Free energy of the spin-½ Kitaev–Heisenberg model on the martini lattice at T = 5

The infinite martini lattice has sites A, B, C and D in each cell (x,y). With a bare letter meaning cell 0, the bonds of type 1 are the translates of A–B and C–D; those of type 2 are the translates of A–C and B–D(−1,0); those of type 3 are the translates of A–D(0,−1) and B–C. Each site has Pauli matrices X, Y, Z, and H is the sum of −2 XᵢXⱼ + YᵢYⱼ + ZᵢZⱼ over bonds of type 1, XᵢXⱼ − 2 YᵢYⱼ + ZᵢZⱼ over bonds of type 2 and XᵢXⱼ + YᵢYⱼ − 2 ZᵢZⱼ over bonds of type 3. Bound f = −T ln tr e^(−H/T) per site.

Bounds are rounded outwards (lower ones down, upper ones up). Gaps and their scale Δ come from the printed numbers, and Δ is rounded up.

Cover the lattice with copies of a tile of N sites. The product of their Gibbs states gives Nf ≤ −T ln tr e^(−H_tile/T) + ⟨cut bonds⟩ (Gibbs–Bogoliubov). For a lower bound, put bonds related by H's symmetries in one class, and divide each coupling in the tile by the share of its class that the tiles keep. H is then the mean of that tiling's symmetric images, and as f is concave in H, Nf is at least the scaled tile's free energy.

The tile 1 = A, 2 = B, 3 = C, 4 = D has these levels.
even number of ↓: the characteristic polynomial has the factor E⁴ − 32E² + 148, and the levels are 1 − √51, −1 − √19, −5.137, −2.368, 2.368, −1 + √19, 5.137, 1 + √51
odd number of ↓: the characteristic polynomial has the factor E⁴ − 32E² + 148, and the levels are −1 − 3√3, −5.137, 1 − 3√3, −2.368, 2.368, −1 + 3√3, 5.137, 1 + 3√3
With them unrounded, the trace is e^(1.24) + e^(1.23) + e^(1.07) + 2e^(1.03) + e^(0.84) + … ≈ 24.293, and the cut bonds average zero, so f ≤ −3.9877. Scaling 3–4 by 3 makes the trace e^(2.03) + e^(2.02) + e^(1.64) + 2e^(1.56) + e^(1.39) + … ≈ 40.92, so f ≥ −4.6396.

These are the bounds from the most compact tiles found, with times that leave out that search.
N | bonds kept | f ≥ | f ≤ | time
4 | 4 of 6 | −4.6396 | −3.9877 | 0.01 s
8 | 9 of 12 | −4.4502 | −4.0443 | 0.03 s

Now order the sites by y, then x, then letter. Give each a shield, a few earlier sites, and let h be its bonds to earlier sites. By strong subadditivity, f is at least the mean over sites of ⟨h⟩ − T[S(site and shield) − S(shield)]. Each term alone is at least −T ln λmax(R), where R is e^(−h/T) traced over the site.
A has the earlier neighbour D(0,−1), and R = 2.216. Its shield then grows by D(−1,0), D(1,−1), D(2,−1), D(3,−1).
B has the earlier neighbours A, D(−1,0), and R has eigenvalues 2.092, 2.509 (×2), 2.671. Its shield then grows by D(1,−1), D(2,−1), D(3,−1).
C has the earlier neighbours B, A, and R has eigenvalues 2.092, 2.509 (×2), 2.671. Its shield then grows by D(1,−1), D(−1,0), D(2,−1).
D has the earlier neighbour C, and R = 2.216. Its shield then grows by D(1,−1), D(−1,0), D(2,−1), D(3,−1).
So −(5/4) ln(2.216 × 2.671 × 2.671 × 2.216) gives f ≥ −4.45. The Markov entropy decomposition instead minimizes that mean over density matrices that agree wherever their images under H's symmetries overlap, with shields grown to k sites. Its gap to the best tiling's f ≤ −4.0443 is given relative to Δ = 0.778, the most that the best lower bound lets f lie below −T ln 2.
k | unknown averages | f ≥ | gap/Δ | time
1 | 7 | −4.2916 | 32% | 0.1 s
2 | 12 | −4.2494 | 26% | 0.1 s
3 | 69 | −4.2485 | 26% | 0.2 s
4 | 336 | −4.2431 | 26% | 0.5 s
5 | 1683 | −4.2431 | 26% | 8 s

These are some uncertified averages in the density matrices that attain those bounds, with a dash where none of them holds the sites.
average | k = 1 | k = 2 | k = 5
⟨XX⟩ on A, B | 0.318 | 0.321 | 0.315
⟨YY⟩ on A, B | −0.187 | −0.160 | −0.159
⟨XX⟩ on C, D | 0.339 | 0.339 | 0.333
⟨YY⟩ on C, D | −0.147 | −0.124 | −0.122
⟨XX⟩ on A, D(−1,0) | −0.263 | −0.065 | −0.058
⟨XX⟩ on D(0,−1), D(−1,0) | – | 0.061 | 0.010
⟨XX⟩ on C, D(1,−1) | – | 0.152 | 0.004

For comparison, the high-temperature series −T ln 2 − (9/2)T⁻¹ + (3/2)T⁻² + 18T⁻³ is no bound. It is set beside the bounds on f here.
T | k = 3 ≥ | tiles ≤ | series
20 | −14.084 | −14.028 | −14.082
10 | −7.359 | −7.251 | −7.348
5 | −4.249 | −4.044 | −4.162
5/2 | −2.995 | −2.638 | −2.141
5/4 | −2.567 | −2.051 | 5.710